The vertical singlet–triplet gap of SiF₂, by partitioning

SiF₂ lies in the yz plane, with z pointing from Si along the bisector of its two equal bonds. It has Si–F = 1.63 Å and ∠FSiF = 100°. Ĥ is the Coulomb Hamiltonian of 14 electrons (18 more are frozen) in 10 orbitals: 6a₁² 4b₂² 7a₁² 2b₁² 1a₂² 5b₂² 8a₁² of Hartree–Fock (RHF) in cc-pVDZ, and the 3 virtual combinations closest to the STO-3G space. Its rounded integrals define a finite-basis problem, not the continuum one. Energies are in mEh, with totals counted from E(RHF) = −487.895 Eh. The Fock levels are 6a₁ −784 (76% on F), 4b₂ −706 (89% on F), 7a₁ −686 (94% on F), 2b₁ −673 (90% on F), 1a₂ −644 (100% on F), 5b₂ −631 (100% on F), 8a₁ −412 (83% on Si), 3b₁ 132 (91% on Si), 6b₂ 365 (82% on Si) and 9a₁ 417 (76% on Si). Percentages are uncertified weights of orbitals on sets of like atoms and, below, of vectors in excitations i → a of the RHF determinant (only the largest are listed). The active orbitals are then relaxed to minimize the mean energy of the two states below (CASSCF), and keep their names.

Bound G = E(triplet) − E(singlet) between the lowest states of each spin in these orbitals (labels in C₂v), from growing sets of perturbatively selected configurations. Bounds are rounded outwards. Widths are taken from the printed bounds; other table entries, intermediate steps and diagnostics use unrounded values.

As an exception, the bounds on G come from the printed bounds on the two energies. The Ritz bound U is rounded up.

Each set starts from the heaviest configuration in its spin's lowest state, as found by an untimed diagonalization. The kept configurations give a Ritz bound U, with residual r. Replacing Ĥ's block among the others by anything smaller gives a lower bound, as a small Schur complement. Two choices are a flat floor q, and a scaled diagonal U + κ(D − U), with D each configuration's mean energy. The best q and κ are found from that whole block, and proved by Cholesky factorizations. For small r, the scaled bound is usually about U − e₂/κ, where e₂ = Σr²/(D − U) is the second-order correction.

The singlet (1294 ¹A₁ states) starts from RHF's occupations. Its largest second-order terms are 14.5 (8a₁² → 3b₁²), 6.46 (6a₁ 4b₂ → 6b₂ 9a₁) and 3.22 (4b₂² → 6b₂²). With a residual norm of 333.63 and q = 343, the flat bound is 173.08 − √(169.92² + 333.63²) ≈ −201.4.
kept | ms | U | ‖r‖ | q | flat bound | e₂ | κ | scaled bound | state that limits κ
1 | 1500 | 3.2 | 334 | 343 | −201.4 | 65.7 | 0.55 | −99.6 | 46% 2b₁ → 3b₁
7 | 990 | −21.1 | 290 | 381 | −176.6 | 39.3 | 0.56 | −88.1 | 34% 1a₂² → 3b₁²
25 | 1100 | −41.9 | 178 | 412 | −107.6 | 15.1 | 0.57 | −68.4 | 40% 1a₂² → 3b₁²
86 | 910 | −55.8 | 80.6 | 797 | −66.1 | 2.10 | 0.58 | −60.0 | 36% 5b₂² → 3b₁²
240 | 930 | −57.35 | 36.6 | 1026 | −58.76 | 0.363 | 0.68 | −57.92 | 40% 5b₂² → 3b₁²
582 | 1900 | −57.687 | 9.91 | 1177 | −57.789 | 0.0214 | 0.75 | −57.719 | 19% 7a₁ 2b₁ 1a₂ 5b₂ → 3b₁² 9a₁²
With 240 kept, the scaled bound is 0.21 under the uncertified −57.706, and the flat one 1.1. Plain U − e₂ is no bound: with 25 kept it gives −57.0, above that −57.706.

The triplet (1748 ³B₁ states) starts from 8a₁ → 3b₁. Its largest second-order terms are 6.77 (6a₁ 4b₂ 8a₁ → 3b₁ 6b₂ 9a₁), 3.23 (4b₂² 8a₁ → 3b₁ 6b₂²) and 3.04 (6a₁² 8a₁ → 3b₁ 9a₁²). With a residual norm of 318.21 and q = 361, the flat bound is 230.80 − √(130.20² + 318.21²) ≈ −113.1.
kept | ms | U | ‖r‖ | q | flat bound | e₂ | κ | scaled bound | state that limits κ
1 | 2800 | 100.6 | 318 | 361 | −113.1 | 51.7 | 0.52 | 10.6 | 78% 7a₁ → 3b₁
11 | 3700 | 92.2 | 292 | 362 | −102.9 | 42.4 | 0.53 | 16.2 | 77% 7a₁ → 3b₁
32 | 3600 | 76.2 | 213 | 538 | −12.3 | 23.0 | 0.57 | 35.8 | 36% 1a₂ 5b₂ → 3b₁²
106 | 3300 | 57.2 | 87.5 | 834 | 45.2 | 2.83 | 0.61 | 52.1 | 40% 1a₂ 5b₂ → 3b₁²
309 | 2700 | 54.83 | 39.2 | 892 | 52.60 | 0.427 | 0.71 | 54.18 | 23% 1a₂ 5b₂ → 3b₁²
787 | 4600 | 54.438 | 8.84 | 1080 | 54.340 | 0.0180 | 0.77 | 54.411 | 19% 4b₂ 2b₁ 5b₂² → 3b₁² 6b₂ 9a₁
With 309 kept, the scaled bound is 0.24 under the uncertified 54.420, and the flat one 1.8. Ignoring the signs outside the kept 309, as Gershgorin's discs do, would cut κ from 0.71 to −0.42.

Factorizations show that no other symmetry of either spin in this space falls below its bound. Row by row, with the better lower bound, G lies in [7.4, 200.2], [37.3, 180.3], [77.7, 144.6], [107.9, 117.2], [111.53, 112.75] and [112.098, 112.157]. The last is [3.0503, 3.0520] eV, with a width of 0.053% of the uncertified |G| = 112.1 mEh. In this space the singlet is lower, as row 1 is the first to show.

Varying ∠FSiF, with new orbitals and about 45% kept:
∠FSiF | singlet | energy | triplet | energy | G
90° | ¹A₁, 95% RHF's occupations | [−52.839, −52.809] | ³B₁, 97% 8a₁ → 3b₁ | [66.655, 66.679] | [119.464, 119.518]
100° | ¹A₁, 95% RHF's occupations | [−57.719, −57.687] | ³B₁, 98% 8a₁ → 3b₁ | [54.411, 54.438] | [112.098, 112.157]
110° | ¹A₁, 94% RHF's occupations | [−54.067, −54.035] | ³B₁, 98% 8a₁ → 3b₁ | [49.880, 49.906] | [103.915, 103.973]
130° | ¹A₁, 93% RHF's occupations | [−31.088, −31.054] | ³B₁, 98% 8a₁ → 3b₁ | [55.252, 55.275] | [86.306, 86.363]
150° | ¹A₁, 92% RHF's occupations | [0.181, 0.235] | ³B₁, 97% 8a₁ → 3b₁ | [71.639, 71.675] | [71.404, 71.494]
170° | ¹A₁, 91% RHF's occupations | [22.765, 22.844] | ³B₁, 97% 8a₁ → 3b₁ | [89.339, 89.382] | [66.495, 66.617]

So G falls at each step from 90° to 170°.